Consistent marginals for the spin-½ Heisenberg cross-coupled ladder with off-diagonal exchange

Each cell n ∈ ℤ has spins aₙ and bₙ of length ½ (ħ = 1), and

H = Σₙ [aₙ·aₙ₊₁ + bₙ·bₙ₊₁ + aₙ·bₙ + 2 (aₙ·bₙ₊₁ + bₙ·aₙ₊₁) + aᶻₙaˣₙ₊₁ + aˣₙaᶻₙ₊₁ + bᶻₙbˣₙ₊₁ + bˣₙbᶻₙ₊₁].

Bound the ground-state energy per cell, e, by requiring a cluster's density matrix to look translation invariant.

Gaps and percentages come from the printed, rounded numbers, unless stated otherwise.

On the consecutive sites a₁, b₁, a₂, b₂, a₃ (written a₁…a₃), sharing each term equally among its copies gives

K = (1/2) (a₁·a₂ + a₂·a₃ + a₁·b₁ + a₂·b₂ + aᶻ₁aˣ₂ + aˣ₁aᶻ₂ + aᶻ₂aˣ₃ + aˣ₂aᶻ₃) + b₁·b₂ + 2 a₁·b₂ + b₁·a₂ + b₂·a₃ + bᶻ₁bˣ₂ + bˣ₁bᶻ₂,

whose translates add up to H. The lowest of the 32 levels of K is −2.5862. So e ≥ −2.587 (bounds are verified and rounded outwards). Averaged over translations, the true state has the same reduced density matrix (marginal) on a₁b₁a₂ and a₂b₂a₃, and minimizing ⟨K⟩ under that condition raises the bound to −2.407. To see what matters, each row below requires one more operator to have the same mean on all its copies in the cluster. Each was picked for its gain and simplicity, from up to 13 tried at that step.

operator | copies' means in the previous optimal density matrix | e ≥ | part of the full gain so far | lost if only this row is dropped (from unrounded values)
bₙ·aₙ₊₁ | −0.62, −0.28 | −2.462 | 69% | 30%
aₙ·aₙ₊₁ | −0.260, −0.330 | −2.458 | 72% | under 0.1%
aᶻₙaˣₙ₊₁ + aˣₙaᶻₙ₊₁ | −0.127, −0.152 | −2.450 | 76% | 6%
bʸₙaʸₙ₊₁ | −0.119, −0.137 | −2.444 | 79% | 4%
aᶻₙbˣₙ | 0.089, 0.059 | −2.441 | 81% | 9%
aˣₙbᶻₙ | 0.100, 0.051 | −2.425 | 90% | 9%
aʸₙaʸₙ₊₁ | −0.100, −0.106 | −2.423 | 91% | 1%

The multipliers of these conditions add terms that cancel between translates. Rounded, they give the certificate

K′ = 0.5 a₁·a₂ + 0.5 a₂·a₃ + b₁·b₂ + 0.5 a₁·b₁ + 0.5 a₂·b₂ + 2 a₁·b₂ + 2 b₂·a₃ + 1.5 (aᶻ₁aˣ₂ + aˣ₁aᶻ₂) − 0.5 (aᶻ₂aˣ₃ + aˣ₂aᶻ₃) + bᶻ₁bˣ₂ + bˣ₁bᶻ₂ + 0.75 bʸ₁aʸ₂ − 0.75 bʸ₂aʸ₃ + 0.5 aᶻ₁bˣ₁ − 0.5 aᶻ₂bˣ₂ + 0.5 aˣ₁bᶻ₁ − 0.5 aˣ₂bᶻ₂ + 0.75 aʸ₁aʸ₂ − 0.75 aʸ₂aʸ₃.

The lowest of the 32 levels of K′ is −2.4286. So e ≥ −2.429. The last row's −2.423 uses the multipliers before rounding, and the full −2.407 uses all the conditions, in separate certificates.

Matrix-product states of bond dimension χ give e ≤ −1.974 (χ = 2), −2.140 (χ = 4), −2.146 (χ = 8) and −2.147 (χ = 16 to 32). The best product state found has −1.750, so the correlation energy is about 0.397. The table's three lower bounds impose no condition, equal means for the terms of H, and equal marginals. The gap from the third to −2.147 is given relative to the correlation energy.

best cluster tried of each length | states | no condition | terms of H | marginals | gap | time
a₁…b₂ | 16 | −3.157 | −3.157 | −3.157 | 254% | 0.02 s
a₁…a₃ | 32 | −2.587 | −2.448 | −2.407 | 65% | 0.03 s
a₁…b₃ | 64 | −2.372 | −2.353 | −2.302 | 39% | 0.06 s
a₁…a₄ | 128 | −2.333 | −2.272 | −2.259 | 28% | 0.3 s
a₁…b₄ | 256 | −2.371 | −2.264 | −2.259 | 28% | 4 s

Hence −2.259 ≤ e ≤ −2.147. The lower bound comes from the marginals on a₁…a₄, by a separate certificate that is not printed. On a₁…b₄, operators outside H close 4% of the gap left at −2.264.

uncertified mean (a selection) | optimum on 5 spins | on 8 | trial state
aₙ·aₙ₊₁ | −0.346 | −0.177 | −0.203
bₙ·bₙ₊₁ | −0.220 | −0.177 | −0.203
aₙ·bₙ | 0.217 | 0.164 | 0.194
aₙ·bₙ₊₁ | −0.483 | −0.448 | −0.397
bₙ·aₙ₊₁ | −0.450 | −0.448 | −0.397
aᶻₙaˣₙ₊₁ + aˣₙaᶻₙ₊₁ | −0.092 | −0.138 | −0.174
bᶻₙbˣₙ₊₁ + bˣₙbᶻₙ₊₁ | −0.101 | −0.138 | −0.174
bʸₙaʸₙ₊₁ | −0.138 | −0.130 | −0.095

The optimum has entropy 1.11 bits on a₁…a₃ but 1.65 on a₁b₁a₂, a drop that no translation-invariant state can have. On a₁…b₄ the drop is 1.7 bits.

With coefficient g on O = aᶻₙaˣₙ₊₁ + aˣₙaᶻₙ₊₁ + bᶻₙbˣₙ₊₁ + bˣₙbᶻₙ₊₁, equal marginals within a₁…a₄ and freshly optimized trial states with χ ≤ 16 give:

g | e ≥ | e ≤ | product state | gap | ⟨O⟩ at the optimum | in the trial state
0.25 | −2.125 | −1.950 | −1.375 | 30% | −0.074 | −0.133
0.5 | −2.153 | −1.998 | −1.500 | 31% | −0.146 | −0.239
1 | −2.259 | −2.147 | −1.750 | 28% | −0.276 | −0.347
1.5 | −2.423 | −2.338 | −2.000 | 25% | −0.377 | −0.410
2 | −2.631 | −2.554 | −2.250 | 25% | −0.447 | −0.452